BeHe₃⁹⁺ as a regular tetrahedron: a two-sided bound from Temple's inequality, with the next level bounded by Sturmians

An electron moves around these fixed nuclei, with positions (x, y, z) in bohr:
  1: charge 4 at (0.058, 0, 0.041)
  2: charge 2 at (−0.102, 0.16, −0.185)
  3: charge 2 at (−0.102, −0.16, −0.185)
  4: charge 2 at (−0.262, 0, 0.041)
E is the ground-state energy. In atomic units, without the constant repulsion between the nuclei, H = −∇²/2 + V, where V is the sum over the nuclei of −(charge)/(distance from the nucleus). Write Δ for ∇².
A variational calculation with many Gaussians gives E ≈ −26.709 (computed). It guides the search, but the proof does not rely on it. The task is to bound E from both sides, without a basis set. Proved bounds are rounded outwards at each step, and the window comes from the printed bounds.

Let E₁ be the next level among states that are even in y, as the lowest one is. On these states (H − E)(H − E₁) ≥ 0, as no level lies between. For a trial state with mean ⟨H⟩ < E₁ and variance σ² = ⟨H²⟩ − ⟨H⟩², that gives
  ⟨H⟩ − σ²/(E₁ − ⟨H⟩) ≤ E ≤ ⟨H⟩ (Temple's inequality).
E₁ may be replaced by a proved lower bound that is still above ⟨H⟩, but not by a variational estimate, which is too high. So first bound E₁ from below.

Let T = (k² − ∇²)/2. By the Birman–Schwinger principle, H has as many levels below −k²/2 as −kT⁻¹V has eigenvalues above k. For one nucleus of charge Z, that operator's eigenvalues are Z/n, and its eigenfunctions are the Sturmians of shell n, which are hydrogen-like orbitals that all have the exponent k. Keep the shells n ≤ N on each nucleus, and raise its other eigenvalues to Z/(N + 1). In the inner product ⟨f|T|g⟩, that gives
  −kT⁻¹V ≤ C + F,
where the number C is the sum of Z/(N + 1) over the nuclei, and F is the sum of Z(1/n − 1/(N + 1)) times the projection on each shell that is kept. F has finite rank, so its eigenvalues are those of a small matrix of the Sturmians' overlaps. These are polynomials times exponentials, such as (1 + kR) exp(−kR) for two 1s Sturmians a distance R apart. If C plus F's second largest eigenvalue on these states is at most k, then E₁ ≥ −k²/2. Each step tries one more shell on each group of nuclei, up to N = 3, and keeps the best if it gains enough. Here are the smallest such k, rounded up, as shells are added, where N is listed for the groups of nuclei {1} and {2, 3, 4}:
  N | size of the matrix | C | k | F's two largest eigenvalues | −k²/2, rounded down
  1, 1 | 3 | 5.000 | 5.86 | 3.023, 0.859 | −17.2
  2, 1 | 6 | 4.333 | 5.78 | 3.690, 1.442 | −16.8
  1, 2 | 10 | 4.000 | 5.33 | 4.099, 1.329 | −14.3 (kept)
  2, 2 | 13 | 3.333 | 5.19 | 4.800, 1.849 | −13.5 (kept)
  1, 3 | 25 | 3.500 | 5.27 | 4.601, 1.761 | −13.9
One more step, not shown, raises the bound by less than 5% of its distance from the computed E, so it is not kept. At k = 5.19, the condition was verified in interval arithmetic, which proves E₁ ≥ −13.5.

Terms that are alike share a coefficient, and are written as sums:
  Σ is over all the nuclei
  Σ_A is over nucleus 1
  Σ_B is over nuclei 2, 3 and 4
  Σ_K is over the pairs (1, 2), (1, 3) and (1, 4), 0.32 apart
  Σ_L is over the pairs (2, 3), (2, 4) and (3, 4), 0.32 apart
  Σ_T is over the triples (1, 2, 3), (1, 2, 4) and (1, 3, 4)
  Σ_U is over the triple (2, 3, 4)
Inside a sum, a, b and d are the electron's distances from the first, second and third nucleus. So |∇a| = 1 and Δa = 2/a, and c = ∇a·∇b is the cosine of the angle between the directions to the two nuclei. Also r² = x² + y² + z².

Now take ψ = P, with P a combination of Slater-like functions, so that Hψ = VP − ΔP/2. The variance is the mean square of Hψ/ψ − ⟨H⟩, the deviation of the local energy. The tables of regions show where that is large, but do not steer the search. Each round scans a fixed list of functions, with exponents and constants sized from the variational calculation, skipping any that are nearly combinations of those in use. Of the candidates that do not raise ⟨H⟩ too far, it keeps the one that gives the least σ². The others shown are sampled afterwards, favouring a low σ² or ⟨H⟩ but leaving out near-ties with the one kept. These rounds are only computed, and the last state is then treated rigorously.

Using the computed E, draw an exponent at random near 0.9√(−2E), and round it. Start with equal orbitals on all the nuclei, P = Σ(exp(−7.1a)).
Then ⟨H⟩ ≈ −25.2 and σ² ≈ 310. Temple's correction is about 310/12 ≈ 26.

Round 1. The variance comes from these regions:
  region | probability | share of σ² | mean deviation there
  within 0.1 of nucleus 1 | 4% | 3% | 1
  within 0.1 of nucleus 2, 3 or 4 | 12% | 85% | 28
  in between | 83% | 12% | −4
  over 0.5 from every nucleus | 1% | under 0.5% | −3.1
Some of the candidates have these Laplacians:
  f = Σ_K(exp(−3.55a − 3.55b)/(a + b)), Δf = Σ_K((−7.1/(a(a + b)) − 7.1/(b(a + b)) + 25.205(1 + c)/(a + b) − 2/(a(a + b)²) − 2/(b(a + b)²) + 14.2(1 + c)/(a + b)² + 4(1 + c)/(a + b)³) exp(−3.55a − 3.55b)).
  f = Σ_K(exp(−1.42a − 5.68b)), Δf = Σ_K((−2.84/a − 11.36/b + 2.0164(17 + 8c)) exp(−1.42a − 5.68b)).
  f = Σ_K(exp(−3.55a − 3.55b)), Δf = Σ_K((−7.1/a − 7.1/b + 25.205(1 + c)) exp(−3.55a − 3.55b)).
  f = Σ_K((b − a) exp(−7.1b)), Δf = Σ_K((−2/a + 2/b − 14.2(b − a)/b + 14.2(c − 1) + 50.41(b − a)) exp(−7.1b)).
  f = Σ_L(ab exp(−5a − 5b)), Δf = Σ_L((2a/b + 2b/a − 10a(2 + c) − 10b(2 + c) + 2c + 50ab(1 + c)) exp(−5a − 5b)).
  f = Σ_L((a + b)² exp(−3.55a − 3.55b)), Δf = Σ_L((4(a + b)/a − 7.1(a + b)²/a + 4(a + b)/b − 7.1(a + b)²/b + 4(1 + c) − 28.4(1 + c)(a + b) + 25.205(1 + c)(a + b)²) exp(−3.55a − 3.55b)).
With the coefficients that minimize σ² for each of the 83 candidates, the results include:
  function | its coefficient | ⟨H⟩ | σ²
  Σ_K(exp(−3.55a − 3.55b)/(a + b)) | 0.27 | −25.54 | 278
  Σ_K(exp(−1.42a − 5.68b)) | −18 | −24.66 | 179
  Σ_K(exp(−3.55a − 3.55b)) | 30 | −26.55 | 11.5
  Σ_K((b − a) exp(−7.1b)) | 1.8 | −26.59 | 20.9
  Σ_L(ab exp(−5a − 5b)) | 31 | −25.55 | 28.6
  Σ_L((a + b)² exp(−3.55a − 3.55b)) | 5.1 | −23.33 | 68.8
Keep Σ_K(exp(−3.55a − 3.55b)). Rounded, P = Σ(exp(−7.1a)) + 30 Σ_K(exp(−3.55a − 3.55b)).
Then ⟨H⟩ ≈ −26.55 and σ² ≈ 12. Temple's correction is about 12/13 ≈ 0.92.

Round 2. The variance comes from these regions:
  region | probability | share of σ² | mean deviation there
  within 0.1 of nucleus 1 | 6% | 19% | −1
  within 0.1 of nucleus 2, 3 or 4 | 7% | 22% | 3
  in between | 85% | 59% | −0.2
  over 0.5 from every nucleus | 2% | under 0.5% | −1.5
Some of the candidates have these Laplacians:
  f = Σ_L(exp(−10a − 10b)), Δf = Σ_L((−20/a − 20/b + 200 + 200c) exp(−10a − 10b)).
  f = Σ_B(exp(−10a)), Δf = Σ_B((100 − 20/a) exp(−10a)).
  f = Σ_K(exp(−3.55a − 7.1b)), Δf = Σ_K((−7.1/a − 14.2/b + 12.6025(5 + 4c)) exp(−3.55a − 7.1b)).
  f = Σ_B(a² exp(−7.1a)), Δf = Σ_B((6 − 42.6a + 50.41a²) exp(−7.1a)).
With the coefficients that minimize σ² for each of the 82 candidates, the results include:
  function | its coefficient | ⟨H⟩ | σ²
  Σ_L(exp(−7.1b)/(0.3 + a) + exp(−7.1a)/(0.3 + b)) | −0.23 | −26.573 | 8.85
  Σ_L(exp(−10a − 10b)) | −5.6 | −26.577 | 10.1
  Σ_B(exp(−10a)) | −0.65 | −26.660 | 3.67
  Σ_K(exp(−3.55a − 7.1b)) | −3.2 | −26.684 | 2.04
  Σ_B(a² exp(−7.1a)) | 18 | −26.607 | 8.64
  Σ_K(exp(−3.55a − 3.55b)/(a + b)) | −0.78 | −26.624 | 8.57
Keep Σ_K(exp(−3.55a − 7.1b)). Rounded, P = Σ(exp(−7.1a)) + 6 Σ_K(exp(−3.55a − 3.55b)) − 3.2 Σ_K(exp(−3.55a − 7.1b)).
Then ⟨H⟩ ≈ −26.68 and σ² ≈ 2.0. Temple's correction is about 2.0/13 ≈ 0.15.

Round 3. The variance comes from these regions:
  region | probability | share of σ² | mean deviation there
  within 0.1 of nucleus 1 | 6% | 13% | 0.5
  within 0.1 of nucleus 2, 3 or 4 | 7% | 21% | −0.5
  in between | 85% | 66% | within ±0.05
  over 0.5 from every nucleus | 2% | under 0.5% | −0.4
Some of the candidates have these Laplacians:
  f = Σ_L((a − b)² exp(−3.55a − 3.55b)), Δf = Σ_L((4(a − b)/a − 7.1(a − b)²/a − 4(a − b)/b − 7.1(a − b)²/b + 4(1 − c) + 25.205(1 + c)(a − b)²) exp(−3.55a − 3.55b)).
  f = Σ_A(exp(−10a)), Δf = Σ_A((100 − 20/a) exp(−10a)).
  f = Σ_A(a exp(−10a)), Δf = Σ_A((2/a − 40 + 100a) exp(−10a)).
  f = Σ_A(exp(−7.1a)), Δf = Σ_A((50.41 − 14.2/a) exp(−7.1a)).
  f = Σ_L((a² − b²) exp(−10a) + (b² − a²) exp(−10b)), Δf = Σ_L((−60a + 20b²/a + 100a² − 100b² + 40bc) exp(−10a) + (20a²/b − 60b − 100a² + 40ac + 100b²) exp(−10b)).
  f = Σ_B(a² exp(−10a)), Δf = Σ_B((6 − 60a + 100a²) exp(−10a)).
With the coefficients that minimize σ² for each of the 81 candidates, the results include:
  function | its coefficient | ⟨H⟩ | σ²
  Σ_L((a − b)² exp(−3.55a − 3.55b)) | −4.5 | −26.699 | 0.725
  Σ_A(exp(−10a)) | no gain (meaning under about 1%)
  Σ_A(a exp(−10a)) | no gain
  Σ_A(exp(−7.1a)) | no gain
  Σ_L((a² − b²) exp(−10a) + (b² − a²) exp(−10b)) | 1.2 | −26.701 | 0.703
  Σ_B(a² exp(−10a)) | no gain
Keep Σ_L((a² − b²) exp(−10a) + (b² − a²) exp(−10b)). Rounded, P = Σ(exp(−7.1a)) + 3.8 Σ_K(exp(−3.55a − 3.55b)) − 1.9 Σ_K(exp(−3.55a − 7.1b)) + 1.2 Σ_L((a² − b²) exp(−10a) + (b² − a²) exp(−10b)).
Then ⟨H⟩ ≈ −26.701 and σ² ≈ 0.71. Temple's correction is about 0.71/13 ≈ 0.055.

Round 4. The variance comes from these regions:
  region | probability | share of σ² | mean deviation there
  within 0.1 of nucleus 1 | 6% | 34% | 1.0
  within 0.1 of nucleus 2, 3 or 4 | 7% | 12% | 0.2
  in between | 85% | 53% | −0.1
  over 0.5 from every nucleus | 2% | 1% | −0.4
Some of the candidates have these Laplacians:
  f = exp(−7.1√(0.05 + r²)), Δf = (50.41r²/(0.05 + r²) + 7.1r²/((0.05 + r²)√(0.05 + r²)) − 21.3/√(0.05 + r²)) exp(−7.1√(0.05 + r²)).
  f = Σ_L(exp(−7.1a − 3.55b) + exp(−3.55a − 7.1b)), Δf = Σ_L((−14.2/a − 7.1/b + 12.6025(5 + 4c)) exp(−7.1a − 3.55b) + (−7.1/a − 14.2/b + 12.6025(5 + 4c)) exp(−3.55a − 7.1b)).
  f = exp(−10√(0.2 + r²)), Δf = (100r²/(0.2 + r²) + 10r²/((0.2 + r²)√(0.2 + r²)) − 30/√(0.2 + r²)) exp(−10√(0.2 + r²)).
  f = Σ_K((a − b)² exp(−3.55a − 3.55b)), Δf = Σ_K((4(a − b)/a − 7.1(a − b)²/a − 4(a − b)/b − 7.1(a − b)²/b + 4(1 − c) + 25.205(1 + c)(a − b)²) exp(−3.55a − 3.55b)).
With the coefficients that minimize σ² for each of the 80 candidates, the results include:
  function | its coefficient | ⟨H⟩ | σ²
  exp(−7.1√(0.05 + r²)) | 1.1 | −26.705 | 0.462
  Σ_L(exp(−7.1a − 3.55b) + exp(−3.55a − 7.1b)) | 0.20 | −26.702 | 0.549
  Σ_K(exp(−3.55a − 3.55b)/(a + b)) | −0.067 | −26.702 | 0.452
  exp(−10√(0.2 + r²)) | 16 | −26.705 | 0.438
  Σ_K((a − b)² exp(−3.55a − 3.55b)) | −0.97 | −26.700 | 0.594
Keep exp(−10√(0.2 + r²)). Rounded, P = Σ(exp(−7.1a)) + 3 Σ_K(exp(−3.55a − 3.55b)) − 1.6 Σ_K(exp(−3.55a − 7.1b)) + 1.3 Σ_L((a² − b²) exp(−10a) + (b² − a²) exp(−10b)) + 16 exp(−10√(0.2 + r²)).
Then ⟨H⟩ ≈ −26.705 and σ² ≈ 0.44. Temple's correction is about 0.44/13 ≈ 0.034.

Round 5. The variance comes from these regions:
  region | probability | share of σ² | mean deviation there
  within 0.1 of nucleus 1 | 6% | 11% | −0.2
  within 0.1 of nucleus 2, 3 or 4 | 7% | 38% | 0.4
  in between | 85% | 48% | within ±0.05
  over 0.5 from every nucleus | 2% | 3% | −0.7
Some of the candidates have these Laplacians:
  f = r² exp(−7.1√(0.2 + r²)), Δf = (6 + 50.41r⁴/(0.2 + r²) + 7.1r⁴/((0.2 + r²)√(0.2 + r²)) − 49.7r²/√(0.2 + r²)) exp(−7.1√(0.2 + r²)).
With the coefficients that minimize σ² for each of the 79 candidates, the results include:
  function | its coefficient | ⟨H⟩ | σ²
  Σ_A(a exp(−10a)) | no gain
  r² exp(−7.1√(0.2 + r²)) | 2.8 | −26.7054 | 0.419
  Σ_U(exp(−2.4a − 2.4b − 2.4d)) | 0.21 | −26.7037 | 0.425
  Σ_T(exp(−2.4a − 2.4b − 2.4d)) | 0.13 | −26.7039 | 0.429
  Σ_K((b − a) exp(−7.1b)) | 0.41 | −26.7044 | 0.356
  Σ_L((a − b)² exp(−3.55a − 3.55b)) | −3.3 | −26.7040 | 0.251
Keep Σ_L((a − b)² exp(−3.55a − 3.55b)). Rounded, P = Σ(exp(−7.1a)) + 2.6 Σ_K(exp(−3.55a − 3.55b)) − 1.3 Σ_K(exp(−3.55a − 7.1b)) + 0.5 Σ_L((a² − b²) exp(−10a) + (b² − a²) exp(−10b)) + 18 exp(−10√(0.2 + r²)) − 3.3 Σ_L((a − b)² exp(−3.55a − 3.55b)).
Then ⟨H⟩ ≈ −26.704 and σ² ≈ 0.25. Temple's correction is about 0.25/13 ≈ 0.019.

Round 6. The variance comes from these regions:
  region | probability | share of σ² | mean deviation there
  within 0.1 of nucleus 1 | 6% | 16% | −0.3
  within 0.1 of nucleus 2, 3 or 4 | 7% | 24% | −0.1
  in between | 85% | 53% | 0.04
  over 0.5 from every nucleus | 2% | 7% | −1.0
Some of the candidates have these Laplacians:
  f = Σ_B(a exp(−20a)), Δf = Σ_B((2/a − 80 + 400a) exp(−20a)).
  f = Σ_K(b exp(−7.1a)), Δf = Σ_K((2/b − 14.2b/a + 50.41b − 14.2c) exp(−7.1a)).
  f = Σ_K(b² exp(−7.1a)), Δf = Σ_K((6 − 14.2b²/a + 50.41b² − 28.4bc) exp(−7.1a)).
With the coefficients that minimize σ² for each of the 78 candidates, the results include:
  function | its coefficient | ⟨H⟩ | σ²
  Σ_B(a exp(−20a)) | no gain
  Σ_K(b exp(−7.1a)) | 0.16 | −26.7053 | 0.172
  Σ_K(b² exp(−7.1a)) | 0.42 | −26.7067 | 0.116
  exp(−7.1√(0.05 + r²)) | 0.54 | −26.7047 | 0.242
Keep Σ_K(b² exp(−7.1a)). Rounded, P = Σ(exp(−7.1a)) + 2.9 Σ_K(exp(−3.55a − 3.55b)) − 1.2 Σ_K(exp(−3.55a − 7.1b)) + 0.4 Σ_L((a² − b²) exp(−10a) + (b² − a²) exp(−10b)) + 20 exp(−10√(0.2 + r²)) − 3.8 Σ_L((a − b)² exp(−3.55a − 3.55b)) + 0.4 Σ_K(b² exp(−7.1a)).
Then ⟨H⟩ ≈ −26.7066 and σ² ≈ 0.12. Temple's correction is about 0.12/13 ≈ 0.0092.
One more round still finds a gain, but only six rounds were planned, so stop here.

For the last state kept, integration with interval arithmetic on boxes, with separate bounds at the nuclei and far away, gives −26.70730 ≤ ⟨H⟩ ≤ −26.70582 and σ² ≤ 0.120. Temple's correction is at most 0.120/13.2 ≤ 0.00910, which proves −26.71640 ≤ E ≤ −26.70582, a window of 0.011.